Shooting with a truncated series for a Coulomb-plus-cubic potential in three dimensions

(a) A particle in three dimensions has H = −∇² + V with V = 4r³ − 6/r (ħ²/2m = 1). E₀ is its lowest energy with angular momentum ℓ = 1. Enclose E₀ with a few terms of a Taylor series.
(b) As in (a), with V = 4r³ − 10/r.
(c) As in (a), with V = 4r³ − 16/r.

Bounds are rounded outwards (lower ones down, upper ones up). Gaps and percentages come from the rounded numbers as printed.

(a) Writing ψ = rYf(r), with Y a spherical harmonic, makes f a radial function in 5 dimensions, with ∇²f = f″ + 4f′/r and weight r⁴.

Solve (H − E)Pφ = 0 by a series P = Σcₙrⁿ with c₀ = 1, and cut it off, leaving (H − E)Pφ = Rφ. If P > 0 and R ≥ 0, Barta's inequality gives E₀ ≥ E. If R ≤ 0 up to a first zero of P, then Pφ cut off there is a trial state, and E₀ ≤ E.

With E = 1 and φ = e^(−4r), n(n + 3)cₙ = (8n + 2)cₙ₋₁ − 17cₙ₋₂ + 4cₙ₋₅. So c₁ = 10/4 = 5/2 and c₂ = (45 − 17)/10 = 14/5. Stopping there,
  P = 14r²/5 + 5r/2 + 1 > 0
  R = 56r⁵/5 + 10r⁴ + 4r³ − 238r²/5 + 303r/10 = r²(r − 1)²(56r/5 + 162/5) + (288/5)r(r − 25/36)² + 227r/90 ≥ 0
so E₀ ≥ 1.

With E = 4 and φ = e^(−4r), n(n + 3)cₙ = (8n + 2)cₙ₋₁ − 20cₙ₋₂ + 4cₙ₋₅. So c₁ = 10/4 = 5/2, c₂ = (45 − 20)/10 = 5/2, c₃ = (65 − 50)/18 = 5/6, c₄ = (85/3 − 50)/28 = −65/84 and c₅ = (−65/2 − 50/3 + 4)/40 = −271/240. Stopping there,
  P(2) = 1 + 5 + 10 + 20/3 − 260/21 − 542/15 < 0
  −R = 271r⁸/60 + 65r⁷/21 − 10r⁶/3 − 391r⁵/12 + 1735r⁴/56 = r⁴(r − 1)²(271r²/60 + 849r/70 + 57/140) + 16r⁴(r − 11/8)² + 43r⁵/420 + 13r⁴/40 ≥ 0 up to r = 2
so E₀ ≤ 4.

So 1.00 ≤ E₀ ≤ 4.00, a gap of 35% of the kinetic energy (8.66). Numerically (uncertified) E₀ ≈ 2.963. On the same scale the lower bound misses it by 23%, and the upper by 12%.

(b) With E = −5 and φ = e^(−4r), n(n + 3)cₙ = (8n − 2)cₙ₋₁ − 11cₙ₋₂ + 4cₙ₋₅. So c₁ = 6/4 = 3/2 and c₂ = (21 − 11)/10 = 1. Stopping there,
  P = r² + 3r/2 + 1 > 0
  R = 4r⁵ + 6r⁴ + 4r³ − 11r² + 11r/2 = r²(r − 1/2)²(4r + 10) + 13r(r − 27/52)² + 415r/208 ≥ 0
so E₀ ≥ −5.

With E = −4 and φ = e^(−5r/2), n(n + 3)cₙ = (5n − 5)cₙ₋₁ − (9/4)cₙ₋₂ + 4cₙ₋₅. So c₁ = 0/4 = 0, c₂ = (−9/4)/10 = −9/40, c₃ = (−9/4)/18 = −1/8, c₄ = (−15/8 + 81/160)/28 = −219/4480 and c₅ = (−219/224 + 9/32 + 4)/40 = 37/448. Stopping there,
  P = 37r⁵/448 − 219r⁴/4480 − r³/8 − 9r²/40 + 1 = (r − 5/3)²(37r³/448 + 3043r²/13440 + 269r/672 + 9/25) + 72817r²/604800 + 2663r/30240 > 0
  R = 37r⁸/112 − 219r⁷/1120 − r⁶/2 − 9729r⁵/8960 + 38971r⁴/17920 = r⁴(r − 3/2)²(37r²/112 + 891r/1120 + 38971/40320) + 7127r⁶/40320 + 641r⁵/26880 ≥ 0
so E₀ ≥ −4.

With E = −2 and φ = e^(−3r), n(n + 3)cₙ = (6n − 4)cₙ₋₁ − 7cₙ₋₂ + 4cₙ₋₅. So c₁ = 2/4 = 1/2, c₂ = (4 − 7)/10 = −3/10 and c₃ = (−21/5 − 7/2)/18 = −77/180. Stopping there,
  P(2) = 1 + 1 − 6/5 − 154/45 < 0
  −R = 77r⁶/45 + 6r⁵/5 − 2r⁴ − 1259r³/180 + 581r²/90 = r³(r − 1)²(77r/45 + 208/45) + (83/15)r²(r − 697/664)² + 85709r²/239040 ≥ 0 up to r = 2
so E₀ ≤ −2.

With E = −5/2 and φ = e^(−4r), n(n + 3)cₙ = (8n − 2)cₙ₋₁ − (27/2)cₙ₋₂ + 4cₙ₋₅. So c₁ = 6/4 = 3/2, c₂ = (21 − 27/2)/10 = 3/4, c₃ = (33/2 − 81/4)/18 = −5/24 and c₄ = (−25/4 − 81/8)/28 = −131/224. Stopping there,
  P(2) = 1 + 3 + 3 − 5/3 − 131/14 < 0
  −R = 131r⁷/56 + 5r⁶/6 − 3r⁵ − 6225r⁴/448 + 863r³/56 = r⁴(r − 4/3)²(131r/56 + 99/14) + (737/63)r³(r − 9/8)² + r³(271/448 − 65r/448) ≥ 0 up to r = 2
so E₀ ≤ −5/2 = −2.5.

So −4.00 ≤ E₀ ≤ −2.50, a gap of 13% of the kinetic energy (11.5). Numerically (uncertified) E₀ ≈ −3.228. On the same scale the lower bounds −5.00 and −4.00 miss it by 15% and 6.7%, and the upper bounds −2.00 and −2.50 by 11% and 6.3%.

(c) With E = −46/3 and φ = e^(−11r/2), n(n + 3)cₙ = (11n − 5)cₙ₋₁ − (179/12)cₙ₋₂ + 4cₙ₋₅. So c₁ = 6/4 = 3/2 and c₂ = (51/2 − 179/12)/10 = 127/120. Stopping there,
  P = 127r²/120 + 3r/2 + 1 > 0
  R = 127r⁵/30 + 6r⁴ + 4r³ − 22733r²/1440 + 871r/120 = r(r − 2/3)²(127r²/30 + 524r/45 + 2613/160) + 1891r³/1440 + 2107r²/2592 ≥ 0
so E₀ ≥ −46/3 > −15.34.

With E = −72/5 and φ = e^(−4r), n(n + 3)cₙ = (8n − 8)cₙ₋₁ − (8/5)cₙ₋₂ + 4cₙ₋₅. So c₁ = 0/4 = 0, c₂ = (−8/5)/10 = −4/25 and c₃ = (−64/25)/18 = −32/225. Stopping there,
  P(2) = 1 − 16/25 − 256/225 < 0
  −R = 128r⁶/225 + 16r⁵/25 − 4756r³/1125 + 1184r²/375 = r²(r − 1)²(128r²/225 + 16r/9 + 224/75) + r²(64/375 − 4r/125) ≥ 0 up to r = 2
so E₀ ≤ −72/5 = −14.4.

With E = −29/2 and φ = e^(−9r/2), n(n + 3)cₙ = (9n − 7)cₙ₋₁ − (23/4)cₙ₋₂ + 4cₙ₋₅. So c₁ = 2/4 = 1/2, c₂ = (11/2 − 23/4)/10 = −1/40, c₃ = (−1/2 − 23/8)/18 = −3/16 and c₄ = (−87/16 + 23/160)/28 = −121/640. Stopping there,
  P(2) = 1 + 1 − 1/10 − 3/2 − 121/40 < 0
  −R = 121r⁷/160 + 3r⁶/4 + r⁵/10 − 7903r⁴/2560 + 337r³/160 = r³(r − 3/4)²(121r²/160 + 603r/320 + 6083/2560) + (1/8)r³(r − 373/160)² + 289r³/3200 ≥ 0 up to r = 2
so E₀ ≤ −29/2 = −14.5.

So −15.34 ≤ E₀ ≤ −14.50, a gap of 4.4% of the kinetic energy (19.1). Numerically (uncertified) E₀ ≈ −14.707. On the same scale the lower bound misses it by 3.3%, and the upper bounds −14.40 and −14.50 by 1.6% and 1.1%.